Two-electron density-matrix bounds for doublet MnO₂, (13e, 11o)

The model geometry, chosen for the doublet, is C2v, with these bond lengths in Å: each Mn–O 1.57. Angle: O1–Mn–O2 128°. H is the Coulomb Hamiltonian of 13 electrons in the 11 natural orbitals of a ²B₁ CASSCF/cc-pVDZ solution, with 14 inner orbitals (7 a₁, 2 b₁, 5 b₂) kept full. This finite model is defined by its integrals in double precision, and its lower bounds say nothing about the continuum.

Orbitals (C2v labels; main atomic weights; outer means beyond the valence shells):
1 (a₁): π(Mn–O); O 2p 87%, Mn 3d 11%
2 (a₁): Mn 3d
3 (b₁): nonbonding; O 2p 91%
4 (a₂): π(Mn–O); O 2p 61%, Mn 3d 39%
5 (b₂): σ(Mn–O); O 2p 62%, Mn 3d 37%
6 (a₁): σ(Mn–O); O 2p 76%, Mn 3d 23%
7 (b₁): Mn 3d
8 (a₂): π*(Mn–O); Mn 3d 61%, O 2p 39%
9 (b₂): σ*(Mn–O); Mn 3d 56%, O 2p 40%
10 (a₁): σ*(Mn–O); Mn 3d 63%, O 2p 31%
11 (a₁): outer Mn d

The determinant Φ with occupations |22222210000⟩ and unpaired spins up lies at −1299.2092 hartree. E is H's lowest doublet eigenvalue, in millihartree (mEh) from there, and −E will be called the correlation energy. How closely does each positivity condition bound E, and what does it forbid?

Energy bounds are rounded outwards (lower ones down, upper ones up). The gaps and percentages that follow come from the printed numbers, and are rounded down where marked ≥.

⟨H⟩ is linear in the one- and two-electron density matrices (the moments), so its minimum under conditions that every state obeys is a lower bound, here certified in interval arithmetic. The minimizing moments are called the optimum. With annihilators a, occupations n = a†a and their total N, ⟨B†B⟩ ≥ 0 for any linear combination B of monomials aa (D), a†a† (Q) or a†a (G). For aaa (T1) or a†aa (T2), the three-electron terms cancel in ⟨B†B + BB†⟩ ≥ 0. T2′ is ⟨B†B + CC†⟩ ≥ 0, where C is of type a†aa and B adds single annihilators to it. The moments are averaged over the doublet (Ψ's below, too), and obey the sum rules ⟨S²⟩ = 3/4 and ⟨X(N − 13)⟩ = 0 for X = 1 or a†a. So the 13 electrons form 24 singlet and 54 triplet pairs, and the 9 holes 12 and 24. The 1,045 distinct moments fill blocks of these sizes.
operators | A₁ | A₂ | B₁ | B₂
D, Q, spin 0 | 24 | 14 | 14 | 14
D, Q, spin 1 | 13 | 14 | 14 | 14
G, spin 0 | 37 | 28 | 28 | 28
G, spin 1 | 37 | 28 | 28 | 28
T1, spin 1/2 | 116 | 108 | 108 | 108
T1, spin 3/2 | 33 | 44 | 44 | 44
T2, spin 1/2 | 353 | 326 | 326 | 326
T2, spin 3/2 | 149 | 152 | 152 | 152

H couples Φ by V = 152 mEh to a function with occupations |22122111100⟩ that lies Δ = 868 above it, so those two alone reach about Δ/2 − √(V² + Δ²/4) = −26. Full CI (19,040 ²B₁ functions) gives a state Ψ with the leading weights |22222210000⟩ 0.770, |22122111100⟩ 0.020, |22221110110⟩ 0.018, |22211211100⟩ 0.016, |22212111010⟩ 0.013, |22202212000⟩ 0.012 and occupations 1.977, 1.958, 1.917, 1.901, 1.882, 1.879, 1.004, 0.183, 0.165, 0.113, 0.022. Another doublet lies only about 27 mEh higher, so an optimum may resemble a mixture of states more than Ψ. Ψ proves E ≤ −306.08 and is numerically exact, so a lower bound's gap to that is its own slack. Among cheaper upper bounds, CISD (245 functions) gives −239, CISDT (1,659 functions) gives −273 and CISDTQ (5,844 functions) gives −298.1, with excitations counted by orbital occupations.

In the ladder, Pauli caps each spin orbital at one electron. An eigenvalue is the least value of a condition's mean square over B with coefficients of norm 1, and the last column has those below −10⁻⁵ of the next two conditions, at each optimum.
conditions | E ≥ | gap | gap over −E | seconds | eigenvalues
D | −12346 | 12039.92 | 3934% | 0.6 | Q −5.5, G −36
D+Pauli | −10956 | 10649.92 | 3479% | 0.8 | Q −1.0, G −9.6
DQ | −2904 | 2597.92 | 849% | 0.9 | G −2.8, T1 −0.44
DG | −410.3 | 104.22 | 34% | 1.1 | Q −0.17, T1 −0.17
DQG | −353.9 | 47.82 | 16% | 1.4 | T1 −0.028, T2 −0.034
DQG+T1 | −345.3 | 39.22 | 13% | 3.6 | T2 −0.022, T2′ −0.035
DQG+T2 | −327.6 | 21.52 | 7.0% | 24 | T1 −0.0028, T2′ −0.012
DQG+T1+T2 | −327.3 | 21.22 | 6.9% | 31 | T2′ −0.012
DQG+T1+T2′ | −314.07 | 7.99 | 2.6% | 31 | –

D alone lets orbital 5 [σ(Mn–O)] hold 5.39 electrons, and Pauli closes 12% of the D gap.

The D+Pauli optimum violates Q, for example on orbital 1 [π(Mn–O)]. For B = a†₁↑a†₁↓, B†B = (1−n₁↑)(1−n₁↓) = 1 − n₁↑ − n₁↓ + n₁↑n₁↓ has the mean 0.001 in Ψ, but −0.942 in that optimum. In all, Q closes 76% of the D+Pauli gap. Imposing this inequality alone gives E ≥ −10934, or 0.3% of the gain from Q.

The DQ optimum violates G, for example on orbitals 10 [σ*(Mn–O)] and 11 [outer Mn d]. For B = a†₁₀↑a₁₁↑, B†B = (1−n₁₀↑)n₁₁↑ = n₁₁↑ − n₁₀↑n₁₁↑ has the mean 0.010 in Ψ, but −0.577 in that optimum. In all, G closes 98% of the DQ gap. Imposing this inequality alone gives E ≥ −2893, or 0.4% of the gain from G. All of G on these 2 orbitals gives E ≥ −2887, or 0.7% of that gain.

The DG optimum violates Q, for example on orbital 2 [Mn 3d]. For B = a†₂↑a†₂↓, B†B = (1−n₂↑)(1−n₂↓) = 1 − n₂↑ − n₂↓ + n₂↑n₂↓ has the mean 0.011 in Ψ, but −0.093 in that optimum. In all, Q closes 54% of the DG gap. Imposing this inequality alone gives E ≥ −408.0, or 4.1% of the gain from Q.

The DQG optimum violates T1, for example on orbitals 2 [Mn 3d], 3 [nonbonding] and 11 [outer Mn d]. For B = a₁₁↑a₃↓a₂↑ (braces are anticommutators), {B†, B} = n₂↑n₃↓n₁₁↑ + (1−n₂↑)(1−n₃↓)(1−n₁₁↑) = 1 − n₂↑ − n₃↓ − n₁₁↑ + n₂↑n₃↓ + n₂↑n₁₁↑ + n₃↓n₁₁↑ has the mean 0.001 in Ψ, but −0.003 in that optimum. In all, T1 closes 18% of the DQG gap. Imposing this inequality alone gains next to nothing. All of T1 on these 3 orbitals gains next to nothing.

The DQG optimum violates T2, for example on orbitals 3 [nonbonding] and 7 [Mn 3d]. For B = a†₃↓a₇↑a₃↑, {B†, B} = n₃↑(1−n₃↓)n₇↑ + (1−n₃↑)n₃↓(1−n₇↑) = n₃↓ − n₃↑n₃↓ + n₃↑n₇↑ − n₃↓n₇↑ has the mean 0.027 in Ψ, but −0.007 in that optimum. In all, T2 closes 55% of the DQG gap. Imposing this inequality alone gains next to nothing. All of T2 on these 2 orbitals gains next to nothing.

The DQG+T1 optimum violates T2, for example on orbitals 3 [nonbonding], 4 [π(Mn–O)], 7 [Mn 3d] and 8 [π*(Mn–O)]. Take B₁ = a†₈↓a₈↑a₇↑, B₂ = a†₄↓a₇↑a₄↑ and B₃ = a†₃↓a₇↑a₃↑.
rounded mean of | Ψ | DQG+T1
{B₁†, B₁} = n₇↑n₈↑(1−n₈↓) + (1−n₇↑)(1−n₈↑)n₈↓ = n₈↓ + n₇↑n₈↑ − n₇↑n₈↓ − n₈↑n₈↓ | 0.0554 | 0.0987
{B₂†, B₂} = n₄↑(1−n₄↓)n₇↑ + (1−n₄↑)n₄↓(1−n₇↑) | 0.0302 | 0.0209
{B₃†, B₃} = n₃↑(1−n₃↓)n₇↑ + (1−n₃↑)n₃↓(1−n₇↑) | 0.0273 | 0.0086
{B₁†, B₂} = −[n₇↑ + (1−n₇↑)]a†₄↓a†₈↑a₈↓a₄↑ = −a†₄↓a†₈↑a₈↓a₄↑ | 0.0211 | 0.0219
{B₁†, B₃} = −[n₇↑ + (1−n₇↑)]a†₃↓a†₈↑a₈↓a₃↑ = −a†₃↓a†₈↑a₈↓a₃↑ | 0.0202 | 0.0222
{B₂†, B₃} = [n₇↑ + (1−n₇↑)]a†₃↓a†₄↑a₄↓a₃↑ = a†₃↓a†₄↑a₄↓a₃↑ | −0.0049 | −0.0086
For B = B₁ − 2B₂ − 3B₃, the last column gives ⟨B†B + BB†⟩ = 0.0987 + 4×0.0209 + 9×0.0086 − 4×0.0219 − 6×0.0222 − 12×0.0086 = −0.0643, against 0.1575 in Ψ. In all, T2 closes 46% of the DQG+T1 gap. Imposing this 3×3 block alone gains next to nothing. All of T2 on these 4 orbitals gives E ≥ −345.0, or 1.7% of the gain from T2.

T2′ closes 62% of the DQG+T1+T2 gap. Its eigenvalue −0.012 at that optimum belongs to B = 0.69 a₉↑ + 0.39 a₅↑ + 0.13 a†₅↓a₇↓a₇↑ + 0.10 n₉↓a₉↑ − 0.10 a†₉↓a₉↑a₅↓ + …

The optima's moments, here and above, are uncertified. In this selection, n with no arrow counts both spins, and S is an orbital's spin.
rounded mean of | Ψ | DQG+T1+T2′ | DQG+T1 | DQG | DQ
n₁ | 1.977 | 1.974 | 1.967 | 1.969 | 1.587
n₂ | 1.958 | 1.939 | 1.812 | 1.822 | 1.320
n₃ | 1.917 | 1.909 | 1.901 | 1.899 | 1.468
n₄ | 1.901 | 1.893 | 1.886 | 1.881 | 1.328
n₅ | 1.882 | 1.872 | 1.864 | 1.858 | 1.385
n₆ | 1.879 | 1.868 | 1.847 | 1.838 | 1.475
n₇ | 1.004 | 1.009 | 1.058 | 1.039 | 1.226
n₈ | 0.183 | 0.207 | 0.278 | 0.299 | 0.931
n₉ | 0.165 | 0.179 | 0.208 | 0.200 | 0.814
n₁₀ | 0.113 | 0.126 | 0.154 | 0.163 | 0.851
n₁₁ | 0.022 | 0.023 | 0.027 | 0.032 | 0.616
a†₈↑a†₈↓a₄↓a₄↑ | −0.109 | −0.112 | −0.131 | −0.131 | −0.091
a†₉↑a†₉↓a₅↓a₅↑ | −0.105 | −0.109 | −0.130 | −0.136 | −0.168
a†₈↑a†₈↓a₃↓a₃↑ | −0.080 | −0.083 | −0.096 | −0.091 | −0.001
S₄·S₈ | −0.032 | −0.030 | −0.033 | −0.031 | −0.007
S₃·S₈ | −0.030 | −0.029 | −0.033 | −0.035 | 0.006

So −314.07 ≤ E ≤ −306.08. CISD provably holds at least 239/353.9 ≥ 67.5% of the correlation energy by DQG, and 239/314.07 ≥ 76.0% by DQG+T1+T2′.